Error bounds on the dipole moment μ_z of H₂CMg

H₂CMg is planar (yz), with C–Mg in that order along the twofold axis z. It has C–H = 1.09 Å, C–Mg = 1.95 Å and ∠HCMg = 117°. Ĥ is the Coulomb Hamiltonian of 8 electrons (12 more are frozen) in 9 orbitals: 5a₁² 2b₂² 6a₁² 2b₁² of Hartree–Fock (RHF) in cc-pVDZ, and the lowest 5 of the 6 virtual combinations closest to the ANO-RCC-MB space. Its rounded integrals define a finite-basis problem, not the continuum one. Energies are in mEh, with totals counted from E(RHF) = −238.464 Eh. The Fock levels are 5a₁ −795 (56% on C), 2b₂ −512 (55% on C), 6a₁ −331 (52% on C), 2b₁ −214 (71% on C), 7a₁ −17 (83% on Mg), 3b₂ 80 (98% on Mg), 3b₁ 148 (71% on Mg), 8a₁ 310 (63% on Mg) and 9a₁ 661 (51% on H). Percentages are uncertified weights of orbitals on sets of like atoms and, below, of vectors in excitations i → a of the RHF determinant (only the largest are listed).

ψ is the lowest of 1436 ¹A₁ states (in C₂v), and A is the dipole moment μ_z, Σqz over all charges q, about the centre of nuclear charge (in D). Operators are projected on these states. Enclose ⟨A⟩ in ψ from the means E, a and standard deviations σ, Δ of Ĥ, A in trial states φ: configuration interaction with at most a given number of unpaired electrons, the seniority. A sharp floor under the second level may be used. Bounds are rounded outwards. Widths are taken from the printed bounds; other table entries, intermediate steps and diagnostics use unrounded values.

As an exception, ratios quoted in the text come from the printed numbers. Bounds on sin θ are rounded up, and the worst-case cos θ down.

The one-electron matrix of A has the rounded eigenvalues −9.51, −4.35, −3.89, −0.77, 3.5, 5.33, 6.59, 7.31, 8.17, and the frozen electrons add −29.09. Filling the unrounded ones from either end with 4 pairs gives A₋ = −66.2 ≤ A ≤ A₊ = 25.8. Shell by shell, RHF gives −29.090 (frozen electrons) + 2×6.128 (5a₁) + 2×6.500 (2b₂) + 2×1.654 (6a₁) + 2×3.416 (2b₁) ≈ 6.31. The determinant's Δ² = 2×4.55² (6a₁ → 7a₁) + 2×3.74² (2b₁ → 3b₁) + 2×1.27² (6a₁ → 8a₁) + 2×0.963² (2b₂ → 3b₂) + … ≈ 8.67², and its σ² = 278² is 14% 6a₁ 2b₁ → 7a₁ 3b₁, 8.6% 2b₁² → 3b₁² and 6.9% 5a₁² → 9a₁². The second ¹A₁ level (64% 2b₁² → 7a₁²), rounded down, is β = 18. A verified Cholesky factorization of Ĥ − β plus a rank-one term proves that only ψ lies below it (this step needs the whole matrix, and is not timed below).

Write ψ = φ cos θ + χ sin θ, with χ ⊥ φ. Any admixture of levels above β adds to the spread of φ's energy, so (Temple, Eckart) tan θ ≤ σ/(β − E), which for seniority 4 is 32.88/(18 + 86.9): at worst, sin θ = 0.300 and cos θ = 0.9539. If B ⪰ 0 has mean b in φ, Cauchy–Schwarz gives ⟨B⟩ ≥ ⟨ψ|B|φ⟩²/b ≥ (b cos θ − Δ sin θ)²/b for a positive bracket (Weinhold). Here a = 4.16 and Δ = 6.786. For B = A + 66.2 the bracket is 70.36×0.9539 − 6.786×0.300 = 65.08, so ⟨A⟩ ≥ −66.2 + 65.08²/70.36 ≈ −6.0. For B = 25.8 − A the bracket is 21.64×0.9539 − 6.786×0.300 = 18.61, so ⟨A⟩ ≤ 25.8 − 18.61²/21.64 ≈ 9.8.

The same steps for each trial state, with the milliseconds taken to find it, give:
φ | dimension | ms | E | σ | a | Δ | sin θ ≤ | lower | upper
RHF | 1 | <0.1 | 0.0 | 278 | 6.31 | 8.67 | 0.998 | A₋ | A₊
seniority 0 | 126 | 1 | −37.0 | 208 | 5.51 | 7.98 | 0.967 | −64.7 | A₊
seniority 2 | 546 | 25 | −55.6 | 155 | 4.29 | 7.62 | 0.904 | −58.5 | 25.6
seniority 4 | 1066 | 150 | −86.9 | 32.9 | 4.16 | 6.79 | 0.300 | −6.0 | 9.8
seniority 6 | 1366 | 340 | −87.5 | 9.22 | 4.16 | 6.76 | 0.0872 | 2.4 | 5.5

The RHF value, 6.31, is first excluded by seniority 6, and that proves that correlation in this space lowers ⟨A⟩ by 0.8 to 4.0 D. ⟨A⟩ is positive, as seniority 6 is the first to prove. The width at seniority 6 is 144% of 2.15, the distance from RHF's 6.31 to the uncertified true 4.16.

Diagonalization (uncertified) gives E₀ = −87.50 and ⟨A⟩ = 4.160, and locates the slack. For some of the trial states, the table compares the bound on sin θ that an exact E₀ would allow with the true value, and then shows what the error χ is made of and how much it changes ⟨A⟩:
φ | E − E₀ | Eckart's √((E − E₀)/(β − E₀)) | true sin θ | χ | unsigned cosine of χ and (A − a)φ | linear term, sin 2θ ⟨χ, Aφ⟩ | ⟨A⟩ − a
seniority 4 | 0.60 | 0.076 | 0.020 | 56% quadruples | 0.0091 | 0.0025 | −0.0023
seniority 6 | 0.042 | 0.020 | 0.0048 | 90% quadruples | 0.014 | −0.00088 | −0.0012

At seniority 6, the bound on sin θ is 18 times the truth: it allows for an error only 106 above E₀, while the root-mean-square excitation is 1940. For seniority 6, (A − a)φ is 75% singles and χ mainly quadruples, and taking the two as parallel overstates the linear term 71-fold.

With seniority 6's sin θ ≤ 0.0872, other observables are bounded too:
observable | range | RHF | a | Δ | lower | upper
occupation of 7a₁, the number of electrons in that orbital | [0, 2] | 0 | 0.12 | 0.406 | 0.05 | 0.20
C–Mg midpoint density, the density of all electrons halfway between those nuclei (in a₀⁻³) | [0.0056, 0.0892] | 0.0715 | 0.0675 | 0.0226 | 0.0631 | 0.0715

Varying C–H, with new orbitals, seniority 6 gives:
C–H | β − E | σ | sin θ ≤ | range | a | Δ | lower | upper
0.90 Å | 111 | 8.02 | 0.0723 | [−65.3, 25.1] | 4.1 | 6.57 | 2.8 | 5.2
1.09 Å | 105 | 9.22 | 0.0872 | [−66.2, 25.8] | 4.2 | 6.76 | 2.4 | 5.5
1.30 Å | 98 | 10.9 | 0.111 | [−67.1, 26.5] | 4.3 | 6.99 | 1.9 | 6.2
1.50 Å | 89 | 11.7 | 0.131 | [−67.9, 27.3] | 4.7 | 7.26 | 1.5 | 6.9